Effective mass along ∇z from the ground state's density, in a tetragonal lattice with space group P4/mmm

In the infinite continuum, H = −∇² + (∇²√ρ)/√ρ has ground state √ρ, where

ρ = 1 − 0.15 C₁ − 0.3 C₂
C₁ = cos z
C₂ = cos x cos z + cos y cos z

The coordinates are the phases of the reciprocal basis vectors, in which ∇² = ∂x² + ∂y² + 0.75∂z². For small k along ∇z the lowest band is φ|k|². Bound φ = m/m*, which is also a mean-field condensate's superfluid fraction at this density.

Bounds are rounded outwards (lower ones down, upper ones up). Percentages come from the printed numbers.

For periodic u, the state √ρ exp(iκ(z + u)) has energy κ²J, where J = ⟨ρ|∇(z + u)|²⟩ is a mean over the cell. The best u is exact to order κ², so φ = min J/0.75. Term by term, 0.25 ≤ ρ ≤ 1.75, so φ ≥ 0.25. By Cauchy–Schwarz, any conserved current also gives a lower bound. A uniform one gives φ ≥ 1/⟨1/ρ⟩ ≥ 0.93, and straight streamlines (Leggett) the mean of each line's harmonic mean, φ ≥ 0.93. At fixed z, ρ averages to 1 − 0.15 cos z, so the best u(z) gives the harmonic mean of that, φ ≤ 0.989.

Any u has a residual r = ∇·ρ∇(z + u), and correcting it would lower J by exactly ⟨r (−∇·ρ∇)⁻¹ r⟩. Replacing ρ there by its extremes puts the minimum between J − R/0.25 and J − R/1.75, where R = ⟨r (−∇²)⁻¹ r⟩. These six waves are needed, with −∇²f = tf:

wave | t | mean square
f₁ = sin z | 0.75 | 1/2
f₂ = cos x sin z + cos y sin z | 1.75 | 1/2
f₃ = sin 2z | 3 | 1/2
f₄ = cos x sin 2z + cos y sin 2z | 4 | 1/2
f₅ = cos x cos y sin 2z | 5 | 1/8
f₆ = cos 2x sin 2z + cos 2y sin 2z | 7 | 1/2

∇z·∇C₁ = −0.75 f₁ and ∇z·∇C₂ = −0.75 f₂. So u = 0 has r = 0.1125 f₁ + 0.225 f₂ and R = 0.1125²×(1/2)/0.75 + 0.225²×(1/2)/1.75 ≈ 0.022902, giving 0.877 ≤ φ ≤ 0.983, which gains nothing from below. Next vary u in f₁ and f₂.

−∇·(C₁∇f₁) = (3/4) f₃
−∇·(C₂∇f₁) = (3/4) f₄
−∇·(C₁∇f₂) = (5/4) f₄
−∇·(C₂∇f₂) = (3/4) f₃ + (5/2) f₅ + (7/8) f₆

With coefficients c₁ and c₂, J = 0.75 − 0.1125 c₁ − 0.225 c₂ + 0.375 c₁² + 0.875 c₂². Near its minimum, u = 0.15 f₁ + 0.13 f₂ has J ≈ 0.72710 and
r = −0.0025 f₂ + 0.046125 f₃ + 0.058125 f₄ + 0.0975 f₅ + 0.034125 f₆.
Then R ≈ 0.00110 (its largest parts being 38% from f₄, 32% from f₃ and 22% from f₅), so 0.9636 ≤ φ ≤ 0.9687. The best u has the symmetry of ∇z·∇ρ, and all such waves up to a cutoff give:

symmetrized waves in u | J/0.75 ≤ | φ ≥ | φ ≤ | width/(1 − φ) | time
2 with t ≤ 1.75 | 0.9695 | 0.9636 | 0.9687 | 16% | 0.9 ms
5 with t ≤ 4 | 0.9684 | 0.9663 | 0.9681 | 5.6% | 0.9 ms
11 with t ≤ 7.75 | 0.96782 | 0.96759 | 0.96779 | 0.62% | 0.8 ms
25 with t ≤ 14 | 0.967750 | 0.967722 | 0.967746 | 0.074% | 0.7 ms
57 with t ≤ 26.75 | 0.9677399 | 0.9677377 | 0.9677396 | 0.0059% | 1 ms
127 with t ≤ 47.75 | 0.96773911 | 0.96773905 | 0.96773911 | 0.00019% | 2 ms

So 1.03333635 ≤ m*/m ≤ 1.03333642. Second order in ρ − 1 gives 1 − 0.022902/0.75, which is provably too high, by about 5.3% of 1 − φ. Along ∇x, φ lies in [0.9865, 0.9866], so that direction is lighter.

Changing the modulation gives:

ρ | second order | certified φ
1 − 0.075 C₁ − 0.15 C₂ | 0.9924 | [0.9922, 0.9923]
1 − 0.3 C₂ | 0.9807 | [0.9800, 0.9801]
1 − 0.15 C₁ | 0.9888 | [0.9886, 0.9887]